Three proposed lower bounds for one electron and charges 3/2 and 1 at R = 2.8

In atomic units and in the continuum, h = −∇²/2 − 3/(2r₁) − 1/r₂, with the centres fixed 2.8 apart. E is its lowest level.
Test these claims.
(a) The first atom has at least −9/8, and by Newton's theorem its cloud feels at most 1/2.8 from the other centre, so E ≥ −9/8 − 1/2.8.
(b) Give the centres 2/3 and 1/3 of the kinetic energy: E ≥ −(9/8)/(2/3) − (1/2)/(1/3).
(c) The 1s orbital of the first centre is that atom's exact ground state, so perturbing it to first order gives E ≥ −9/8 − 1·(1 − 5.2·e^(−8.4))/2.8.

Final and intermediate bounds are rounded outwards (lower ones down, upper ones up) unless marked otherwise, with their coefficients and those of P rounded in the safe direction. Gaps come from the printed bounds.

1. A bound that holds. Put ξ = (r₁ + r₂)/2.8, η = (r₂ − r₁)/2.8, x = (1 − η)/2 and ψ = (ξ + c)^σ·e^(βη − pξ)P(x), with σ = 7/(2p) − 1. Then hψ/ψ + 2p²/2.8² = (GP/P − f)/(2r₁r₂), where y = 1/(ξ + c),
f = σ[2pc + σ + 1 − 2(p(c² − 1) + cσ)y + (σ − 1)(c² − 1)y²] and GP = x(1 − x)(4(p² − β²)P + 4βP′ − P″) + (1 − 2x)((2β − 1.4)P − P′).
By Barta's inequality, P > 0 and GP ≥ P·max f prove that h is at least −2p²/R², with R the distance between the centres. P comes from the power series, and a polynomial is nonnegative on [0, 1] if its coefficients' running sums are.
At p = 2.47, σ = 7/4.94 − 1 ≈ 0.41700, and c = 0.9 gives f ≤ 2.445 + 0.079y + 0.047y² ≤ 2.500 for 0 < y ≤ 1/1.9.
With β = 1.5, P = 1 − 0.9x + 1.4x² + 0.3x³ + 1.4x⁴ + 1.5x⁵ + 1.8x⁶ has GP − 2.500P = 0.2136x + 0.25316x² + 0.47828x³ − 0.46396x⁴ + 2.71396x⁵ + 90.52036x⁶ − 65.93892x⁷ − 27.72648x⁸, with running sums 0, 0.2136, 0.46676, 0.94504, 0.48108, 3.19504, 93.7154, 27.77648, 0.05.
So E ≥ −2·2.47²/2.8² ≥ −1.5564.

2. A trial state. Take e^(−2.23ξ)Y with Y = 1 + 1.4η + 1.6η² + 1.3η³ + 0.7η⁴. The volume element is (ξ² − η²)dξ dη. So for charges Z₁ and Z₂ and a decay rate w in ξ, ⟨h⟩ = 2⟨w²(ξ² − 1) + (1 − η²)Y′²/Y² − R(Z₁ + Z₂)ξ − R(Z₁ − Z₂)η⟩/(R²⟨ξ² − η²⟩), with separate averages over ξ and η. The weight e^(−4.46ξ) on ξ > 1 gives ⟨ξ⟩ = 273/223 and ⟨ξ²⟩ = 77029/49729. Also
Y² = 1 + 2.8η + 5.16η² + 7.08η³ + 7.6η⁴ + 6.12η⁵ + 3.93η⁶ + 1.82η⁷ + 0.49η⁸ and (1 − η²)Y′² = 1.96 + 8.96η + 19.2η² + 23.84η³ + 11.97η⁴ − 10.96η⁵ − 25.29η⁶ − 21.84η⁷ − 7.84η⁸.
The weight Y² has mean 7648/1575 on |η| < 1, and gives ⟨η⟩ = 53957/76480, ⟨η²⟩ ≈ 0.603858 and ⟨(1 − η²)Y′²/Y²⟩ = 98753/76480. So
⟨h⟩ ≈ 2(2.23²·0.54898 + 1.29123 − 7·1.22422 − 1.4·0.705505)/(2.8²(1.54898 − 0.603858)), and ⟨h⟩ ≤ −1.4942.

3. The claims.
(a) comes to −1.4822 (rounded down), and is false: the trial state lies at least 0.012 below it. Newton's theorem needs a spherical cloud, and the electron can move towards the other centre.
(b) comes to −3.1875, and is sound. The best share for the first is 3/5, which gives −25/8.
(c) comes to −1.4818 (rounded down), and is false: the trial state lies at least 0.0124 below it. E is concave in the second charge, so its tangent is an upper bound.

Result: −1.5564 ≤ E ≤ −1.4942. Relative to the trial state's total binding, 1.4942, the gaps are 4.2% (local energy) and 113% (claim (b)).